CO₂²¹⁺ as an isosceles triangle with an apex of 90°: a lower bound from the local energy, built term by term

An electron moves around these fixed nuclei, with positions (x, y, z) in bohr:
  1: charge 6 at (−0.14, 0, 0)
  2: charge 8 at (0.03, 0.17, 0)
  3: charge 8 at (0.03, −0.17, 0)
E is the ground-state energy. In atomic units, without the constant repulsion between the nuclei, H = −∇²/2 + V, where V is the sum over the nuclei of −(charge)/(distance from the nucleus). Write Δ for ∇².
A variational calculation with many Gaussians gives E ≈ −91.95 (computed). The task is to prove a lower bound without a basis set.

Terms that are alike share a coefficient, and are written as sums:
  Σ is over all the nuclei
  Σ_A is over nucleus 1
  Σ_B is over nuclei 2 and 3
  Σ_K is over the pairs (1, 2) and (1, 3), 0.24 apart
  Σ_L is over the pair (2, 3), 0.34 apart
Inside a sum, a is the electron's distance from the first nucleus and b from the second. So |∇a| = 1 and Δa = 2/a, and c = ∇a·∇b is the cosine of the angle between the directions to the two nuclei. Also r² = x² + y² + z².

The local energy of φ = exp(−S) is
  W = Hφ/φ = V + ΔS/2 − |∇S|²/2.
For any state ψ, integration by parts gives ⟨ψ|H − W|ψ⟩ = ∫|∇ψ − ψ∇φ/φ|²/2 ≥ 0, so E ≥ inf W (Barta's inequality). Here S must be finite inside the region. It may have cusps, but no kink across a surface, which would add a delta function to W. W is concave in the coefficients of S, so optimizing them is a convex problem with one constraint for each configuration, and only a few constraints are active. Adding a multiple of f to S changes W at the rate Δf/2 − ∇S·∇f. It can raise the best bound by at most its coefficient times the sum of these rates, weighted by the active constraints' Lagrange multipliers. Limits are for ε → 0⁺. Where W diverges, the constraint is that its leading coefficient is not negative, and the rates are those of that coefficient. The rates use the printed coefficients. Multipliers and optimized values are only computed. The multipliers add up to 1, apart from those where W diverges, and negligible ones are left out. “Proved” means that W ≥ the bound was verified for all configurations by interval arithmetic on boxes, with 1/r as a coordinate far away, and with each pole bounded through its coefficient. Proved bounds are rounded down, and the gaps and their percentages come from the bounds and E as printed.

Start with S = α Σ_A(a) + β Σ_B(a), a product of orbitals on all the nuclei. W's poles at the nuclei must not be negative, so α ≥ 6 and β ≥ 8. But far away all the ∇a are parallel, so |∇S|² tends to at least 484, and the best bound is only −242. S needs each cusp only near its own nucleus.

Each new term comes from a scan of simple ones, with additive constants sized from the variational calculation. Every candidate in turn is added, with all the coefficients roughly optimized, and one is picked by how close its bound comes to the computed E, with a penalty for a long formula. The other candidates shown are sampled afterwards, favouring those that gain, but leaving out any that beat it or nearly tie. Pairs of the candidates shown are tried too, though some may be skipped. A pair is kept only if it looks clearly better than those tried that include the term picked and have no tiny coefficient. The search also tries dropping a term that it added earlier, or changing any additive constant in it. These tries are reported only when they are adopted.

Round 1. About 180 candidates are tried for a term γf, including these:
  f = √(0.1 + r²), Δf = 3/√(0.1 + r²) − r²/((0.1 + r²)√(0.1 + r²)).
  f = x²/√(0.02 + r²), Δf = −7x²/((0.02 + r²)√(0.02 + r²)) + 3r²x²/((0.02 + r²)²√(0.02 + r²)) + 2/√(0.02 + r²).
  f = ln(Σ(exp(−4a))), for which, with m for the sum, ∇m = Σ((−4 exp(−4a))∇a), Δm = Σ((16 − 8/a) exp(−4a)) and Δf = Δm/m − |∇m|²/m².
  f = 1/Σ(a), for which, with m for the sum, ∇m = Σ((1)∇a), Δm = Σ(2/a) and Δf = 2|∇m|²/m³ − Δm/m².
  f = x²/√(0.01 + r²), Δf = −7x²/((0.01 + r²)√(0.01 + r²)) + 3r²x²/((0.01 + r²)²√(0.01 + r²)) + 2/√(0.01 + r²).
With all the coefficients optimized again:
  f | best γ | bound
  √(0.1 + r²) | −25 | −113.9
  x²/√(0.02 + r²) | no gain (meaning under about 1% of what is left to gain)
  ln(Σ(exp(−4a))) | −3.7 | −95.1
  1/Σ(a) | −0.57 | −222.7
  x²/√(0.01 + r²) | no gain
Keep ln(Σ(exp(−4a))), so that S = α Σ_A(a) + β Σ_B(a) + γ ln(Σ(exp(−4a))).
With γ = −3.75, β = −0.7 and α = −1.8, E ≥ −95.2 is proved, which leaves a gap of 3.3 to the computed E.
At the optimum, the active constraints are:
  (1) (−0.005, 0.184, 0.073), 0.082 from nucleus 2: multiplier 0.63
  (2) (−0.073, 0, 0.112), 0.13 from nucleus 1: multiplier 0.37

Round 2. About 170 candidates are tried for a term δf, including these:
  f = Σ_A(ln(0.5 + a)), Δf = Σ_A(2/(a(0.5 + a)) − 1/(0.5 + a)²).
  f = ln(Σ(a)), for which, with m for the sum, ∇m = Σ((1)∇a), Δm = Σ(2/a) and Δf = Δm/m − |∇m|²/m².
  f = ln(Σ(1/(0.3 + a)²)), for which, with m for the sum, ∇m = Σ((−2/(0.3 + a)³)∇a), Δm = Σ(6/(0.3 + a)⁴ − 4/(a(0.3 + a)³)) and Δf = Δm/m − |∇m|²/m².
  f = ln(Σ(1/(0.3 + a))), for which, with m for the sum, ∇m = Σ((−1/(0.3 + a)²)∇a), Δm = Σ(2/(0.3 + a)³ − 2/(a(0.3 + a)²)) and Δf = Δm/m − |∇m|²/m².
With all the coefficients optimized again:
  f | rates at (1), (2) | weighted sum | best δ | bound
  Σ_A(ln(0.5 + a)) | −2.2, 1.5 | −0.83 | −1.2 | −94.4
  ln(Σ(a)) | −7.8, −1.2 | −5.4 | −0.15 | −94.5
  ln(Σ(1/(0.3 + a)²)) | 1.7, 5.2 | 3.0 | 0.32 | −94.3
  ln(Σ(1/(0.3 + a))) | 1.2, 1.5 | 1.3 | 0.91 | −94.0
Keep ln(Σ(1/(0.3 + a))), so that S = α Σ_A(a) + β Σ_B(a) + γ ln(Σ(exp(−4a))) + δ ln(Σ(1/(0.3 + a))).
With δ = 0.9, γ = −4.13, β = −0.55 and α = −1.71, E ≥ −94.1 is proved, which leaves a gap of 2.2.
At the optimum, the active constraints are:
  (1) (−0.08, 0, 0.14), 0.15 from nucleus 1: multiplier 0.78
  (2) (−0.008, 0.184, 0), 0.040 from nucleus 2: multiplier 0.2
  (3) (0.1/ε, 1/ε, 0.1/ε), far away: multiplier 0.02

Round 3. About 160 candidates are tried for a term ηf, including these:
  f = ln(Σ(exp(−15a))), for which, with m for the sum, ∇m = Σ((−15 exp(−15a))∇a), Δm = Σ((225 − 30/a) exp(−15a)) and Δf = Δm/m − |∇m|²/m².
  f = Σ_A(ln(0.1 + a²)), Δf = Σ_A(6/(0.1 + a²) − 4a²/(0.1 + a²)²).
  f = ln(Σ(a)).
  f = 1/(0.02 + r²), Δf = 8r²/(0.02 + r²)³ − 6/(0.02 + r²)².
  f = Σ_K((a − b)²/(a + b)²), Δf = Σ_K(4(a − b)/(a(a + b)²) − 4(a − b)/(b(a + b)²) + 4(1 − c)/(a + b)² − 4(a − b)²/(a(a + b)³) − 4(a − b)²/(b(a + b)³) + 12(1 + c)(a − b)²/(a + b)⁴).
  f = ln(Σ(1/(0.1 + a²))), for which, with m for the sum, ∇m = Σ((−2a/(0.1 + a²)²)∇a), Δm = Σ(8a²/(0.1 + a²)³ − 6/(0.1 + a²)²) and Δf = Δm/m − |∇m|²/m².
  f = Σ_L(ln(0.1 + ab)), Δf = Σ_L(2a/(b(0.1 + ab)) + 2b/(a(0.1 + ab)) + 2c/(0.1 + ab) − a²/(0.1 + ab)² − b²/(0.1 + ab)² − 2abc/(0.1 + ab)²).
With all the coefficients optimized again:
  f | rates at (1), (2), (3) | weighted sum | best η | bound
  ln(Σ(exp(−15a))) | 50.2, −222, 206 | −1.1 | no gain
  Σ_A(ln(0.1 + a²)) | 3.8, 11, 0 | 5.2 | 0.12 | −93.55
  ln(Σ(a)) | −10, 19, 0 | −4 | −0.090 | −93.72
  1/(0.02 + r²) | 870, 660, 0 | 810 | 0.00022 | −93.84
  Σ_K((a − b)²/(a + b)²) | 21, −81, 0 | 0.18 | no gain
  ln(Σ(1/(0.1 + a²))) | 2.2, −10, 0 | −0.28 | no gain
  Σ_L(ln(0.1 + ab)) | −6.4, 50, 0 | 5.0 | 0.24 | −93.36
Keep Σ_L(ln(0.1 + ab)), so that S = α Σ_A(a) + β Σ_B(a) + γ ln(Σ(exp(−4a))) + δ ln(Σ(1/(0.3 + a))) + η Σ_L(ln(0.1 + ab)).
With η = 0.23, δ = 1, γ = −3.93, β = −0.64 and α = −1.32, E ≥ −93.4 is proved, which leaves a gap of 1.5.
At the optimum, the active constraints are:
  (1) (−0.094, 0, 0.127), 0.14 from nucleus 1: multiplier 0.6
  (2) (0.01, 0.21, 0.13), 0.14 from nucleus 2: multiplier 0.28
  (3) (0.03, 0.14, 0), 0.030 from nucleus 2: multiplier 0.12
  (4) (ε − 0.14, 0, 0), on nucleus 1: εW → α − 2.27γ − 1.58δ − 6 (to three digits), multiplier 0.59

Round 4. About 150 candidates are tried for a term ζf, including these:
  f = 1/(0.1 + r²), Δf = 8r²/(0.1 + r²)³ − 6/(0.1 + r²)².
  f = z²/(0.1 + r²), Δf = 2/(0.1 + r²) − 14z²/(0.1 + r²)² + 8r²z²/(0.1 + r²)³.
  f = ln(1.5 Σ_A(exp(−15a)) + Σ_B(exp(−15a))).
  f = x²y²/(0.02 + r²)², Δf = 2x²/(0.02 + r²)² + 2y²/(0.02 + r²)² − 44x²y²/(0.02 + r²)³ + 24r²x²y²/(0.02 + r²)⁴.
With all the coefficients optimized again:
  f | rates at (1), (2), (3), (4) | weighted sum | best ζ | bound
  1/(0.1 + r²) | 15, 130, −230, 0 | 18 | 0.0040 | −93.33
  z²/(0.1 + r²) | −12, −8.4, 8.3, 0 | −8.6 | −0.033 | −93.20
  ln(1.5 Σ_A(exp(−15a)) + Σ_B(exp(−15a))) | 25, 59, −370, −14 | −21 | −0.025 | −93.19
  x²y²/(0.02 + r²)² | 4.4, 6.6, 7.1, 0 | 5.3 | 0.064 | −93.14
Keep x²y²/(0.02 + r²)², so that S = α Σ_A(a) + β Σ_B(a) + γ ln(Σ(exp(−4a))) + δ ln(Σ(1/(0.3 + a))) + η Σ_L(ln(0.1 + ab)) + ζx²y²/(0.02 + r²)².
With ζ = 0.06, η = 0.2, δ = 0.9, γ = −3.86, β = −0.554 and α = −1.326, E ≥ −93.18 is proved, which leaves a gap of 1.2.
At the optimum, the active constraints are:
  (1) (−0.074, 0, 0.141), 0.16 from nucleus 1: multiplier 0.803
  (2) (0.11, 0.18, 0.05), 0.095 from nucleus 2: multiplier 0.12
  (3) (0.047, 0.145, 0), 0.030 from nucleus 2: multiplier 0.07
  (4) (0.14, 0.19, 0.01), 0.11 from nucleus 2: multiplier 0.007
  (5) (ε − 0.14, 0, 0), on nucleus 1: εW → α − 2.27γ − 1.58δ − 6 (to three digits), multiplier 1.2

Round 5. About 150 candidates are tried for a term κf, including these:
  f = ln(Σ(1/(0.1 + a)⁴)), for which, with m for the sum, ∇m = Σ((−4/(0.1 + a)⁵)∇a), Δm = Σ(20/(0.1 + a)⁶ − 8/(a(0.1 + a)⁵)) and Δf = Δm/m − |∇m|²/m².
  f = Σ_K(ln(a² + b²)), Δf = Σ_K(12/(a² + b²) − 4a²/(a² + b²)² − 4b²/(a² + b²)² − 8abc/(a² + b²)²).
  f = Σ_K(b/(0.2 + a)), Δf = Σ_K(2/(b(0.2 + a)) − 2b/(a(0.2 + a)²) − 2c/(0.2 + a)² + 2b/(0.2 + a)³).
  f = ln(Σ(1/(0.1 + a)²)), for which, with m for the sum, ∇m = Σ((−2/(0.1 + a)³)∇a), Δm = Σ(6/(0.1 + a)⁴ − 4/(a(0.1 + a)³)) and Δf = Δm/m − |∇m|²/m².
  f = ln(Σ(a)).
  f = Σ_K(b/(0.5 + a)), Δf = Σ_K(2/(b(0.5 + a)) − 2b/(a(0.5 + a)²) − 2c/(0.5 + a)² + 2b/(0.5 + a)³).
With all the coefficients optimized again:
  f | rates at (1), (2), (3), (4), (5) | weighted sum | best κ | bound
  ln(Σ(1/(0.1 + a)⁴)) | 70, 55, −680, 83, −39 | −31 | −0.0088 | −92.93
  Σ_K(ln(a² + b²)) | −33, −85, 60, −94, 0 | −33 | −0.0071 | −92.98
  Σ_K(b/(0.2 + a)) | 0.32, 2.7, 74, −1.3, −12 | −8.6 | −0.013 | −93.09
  ln(Σ(1/(0.1 + a)²)) | 28, 32, −260, 42, −17 | −12 | −0.020 | −92.95
  ln(Σ(a)) | −10, −19, 55, −23, 2.1 | −4.1 | −0.046 | −93.02
  Σ_K(b/(0.5 + a)) | −3.1, −0.94, 44, −3.7, −1.9 | −1.8 | −0.069 | −93.07
Keep ln(Σ(1/(0.1 + a)⁴)), so that S = α Σ_A(a) + β Σ_B(a) + γ ln(Σ(exp(−4a))) + δ ln(Σ(1/(0.3 + a))) + η Σ_L(ln(0.1 + ab)) + ζx²y²/(0.02 + r²)² + κ ln(Σ(1/(0.1 + a)⁴)).
With κ = −0.009, ζ = 0.06, η = 0.15, δ = 1.22, γ = −3.92, β = −0.388 and α = −1.27, E ≥ −92.95 is proved, which leaves a gap of 1.0.

In all, S = −1.27 Σ_A(a) − 0.388 Σ_B(a) − 3.92 ln(Σ(exp(−4a))) + 1.22 ln(Σ(1/(0.3 + a))) + 0.15 Σ_L(ln(0.1 + ab)) + 0.06x²y²/(0.02 + r²)² − 0.009 ln(Σ(1/(0.1 + a)⁴))
gives E ≥ −92.95. The gap is 1.1% of the binding energy, −E.